Density-matrix conditions for an eight-site piece of the triangular lattice in the Hubbard model

The sites, with one orbital each, lie on a triangular grid:

 1   2   3
   4   5   6   7
         8

The 12 nearest-neighbour bonds are 1–2–3, 4–5–6–7, 1–4, 2–4, 2–5, 3–5, 3–6, 5–8 and 6–8. The Hamiltonian is H = −t Σ hᵢⱼ + U Σ nᵢ↑nᵢ↓, where hᵢⱼ = Σσ (c†ᵢσ cⱼσ + h.c.) hops along a bond. Here t = 1 and U = 8, so energies are in units of t.

We bound E₀, the lowest energy of this finite lattice model with nine electrons and any spin, by minimizing ⟨H⟩ under conditions that every two-electron density matrix obeys. The dual solutions are verified in interval arithmetic.

Bounds are rounded outwards (lower ones down, upper ones up). Gaps, gains and their percentages come from the printed numbers.

The one-electron levels are −3.432, −1.735, −0.304, −0.192, 0.669, 1.201, 1.856 and 1.936, so nine free electrons leave an open shell, with one in the orbital at 0.669. The best determinant found gives E₀ ≤ 3.940 and a Lanczos vector of spin 1/2 over 3920 determinants gives E₀ ≤ 3.044, a correlation energy of 0.896.

Averaged over spin rotations, the one- and two-electron density matrices have 1108 distinct entries, which fix ⟨H⟩ and are tied by ⟨Σnᵢ⟩ = 9 and ⟨c†c(Σnᵢ − 9)⟩ = 0. Condition D asks for ⟨A†A⟩ ≥ 0 for every combination A of products cc, which gives blocks of 36 singlet and 28 triplet pairs. Alone, it lets all 36 electron pairs take the ground state of two electrons with the one-body terms divided by 8. That energy is at least −0.7197 for a singlet and −0.6459 for a triplet, so E₀ ≥ 36×(−0.7197) = −25.9092. This puts 7.66 electrons in one orbital.

Q does the same for c†c†, and G for c†c less a constant, with 64 charge and 64 spin operators. T1 and T2 ask for ⟨A†A + AA†⟩ ≥ 0 with A made of ccc or of c†cc, in which three-electron terms cancel. Here their terms lie on at most two sites or on one of the 20 connected triples.

conditions | largest block | seconds | E₀ ≥ | gap/correlation energy
DQ | 36 | 0.9 | 0.383 | 297%
DG | 64 | 1.4 | 0.700 | 262%
DQG | 64 | 1.6 | 1.985 | 118%
DQG + T1 | 96 | 2.4 | 2.319 | 81%
DQG + T2 terms within a bond | 80 | 1.8 | 2.104 | 105%
DQG + T2 terms on any two sites | 176 | 2.8 | 2.346 | 78%
DQG + T1 + T2 | 296 | 9.9 | 2.596 | 50%
DQG at Sᶻ = ½, without the spin average | 127 | 16 | 2.073 | 108%

The optima found violate the missing conditions by these lowest eigenvalues, for A with a unit vector of coefficients over distinct products of spin orbitals.

optimum | Q (singlet, triplet) | G (charge, spin) | T1 (spin ½, 3/2) | T2 (spin ½, 3/2)
D | −3.2, −3.2 | −7.5, −27 | −3.2, −3.1 | −23, −24
DQ | imposed | −0.46, −0.58 | −0.15, −0.10 | −0.58, −0.59
DG | −0.13, −0.047 | imposed | −0.13, −0.029 | −0.18, −0.10
DQG | imposed | imposed | −0.075, −0.016 | −0.12, −0.061
DQG + T1 | imposed | imposed | imposed | −0.049, −0.045

A most violated T2 operator at the DQG optimum has 1%, 85% and 14% of its weight on one, two and three sites. Of the 0.611 that T1 and T2 gain together, T1 alone brings 55% and T2 within bonds 19%. Taking one block out of DQG lowers its unrounded bound by 1.190 for Q's singlets, 0.268 for G's spin block, 0.128 for D's singlets, 0.060 for G's charge block and 0.038 for Q's triplets, and by under 0.001 for D's triplets. Some of the uncertified optimal moments compare with the trial state's as follows.

moment | DQ | DQG | all five | trial state
⟨n₁⟩ | 1.113 | 1.117 | 1.108 | 1.105
⟨n₂⟩ | 1.111 | 1.137 | 1.131 | 1.136
⟨n₃⟩ | 1.146 | 1.138 | 1.157 | 1.167
⟨n₄⟩ | 1.123 | 1.126 | 1.132 | 1.149
⟨n₅⟩ | 1.133 | 1.151 | 1.154 | 1.176
⟨n₁↑n₁↓⟩ | 0.120 | 0.129 | 0.127 | 0.126
⟨n₂↑n₂↓⟩ | 0.127 | 0.160 | 0.164 | 0.177
⟨n₃↑n₃↓⟩ | 0.154 | 0.151 | 0.175 | 0.186
⟨n₄↑n₄↓⟩ | 0.131 | 0.140 | 0.151 | 0.166
⟨n₅↑n₅↓⟩ | 0.149 | 0.176 | 0.193 | 0.221
⟨h₁₂⟩ | 0.816 | 0.672 | 0.664 | 0.746
⟨h₁₄⟩ | 0.727 | 0.620 | 0.557 | 0.455
⟨h₂₃⟩ | 1.004 | 0.704 | 0.682 | 0.711
⟨h₂₄⟩ | 0.424 | 0.430 | 0.400 | 0.353
⟨h₂₅⟩ | 0.357 | 0.432 | 0.484 | 0.445
⟨S₁·S₂⟩ | −0.457 | −0.228 | −0.245 | −0.312
⟨S₁·S₄⟩ | −0.386 | −0.182 | −0.163 | −0.042
⟨S₂·S₃⟩ | −0.638 | −0.215 | −0.205 | −0.258
⟨S₂·S₄⟩ | −0.063 | 0.009 | 0.016 | 0.068
natural occupation 4 | 1.768 | 1.474 | 1.451 | 1.453
natural occupation 5 | 1.000 | 1.019 | 1.009 | 1.011
natural occupation 6 | 0.315 | 0.640 | 0.637 | 0.562

As U varies, the first three rungs give these lower bounds.

U | best determinant | trial spin | E₀ ≤ | DQ | DG | DQG | last gap/correlation energy
−4 | −22.037 | 1/2 | −22.739 | −89.377 | −24.132 | −23.926 | 169%
1 | −8.100 | 1/2 | −8.200 | −8.504 | −8.298 | −8.257 | 57%
2 | −5.599 | 1/2 | −6.014 | −6.851 | −6.362 | −6.216 | 49%
4 | −1.406 | 1/2 | −2.404 | −4.168 | −3.420 | −2.973 | 57%
8 | 3.940 | 1/2 | 3.044 | 0.383 | 0.700 | 1.985 | 118%
16 | 12.420 | 1/2 | 11.952 | 8.745 | 6.738 | 10.529 | 304%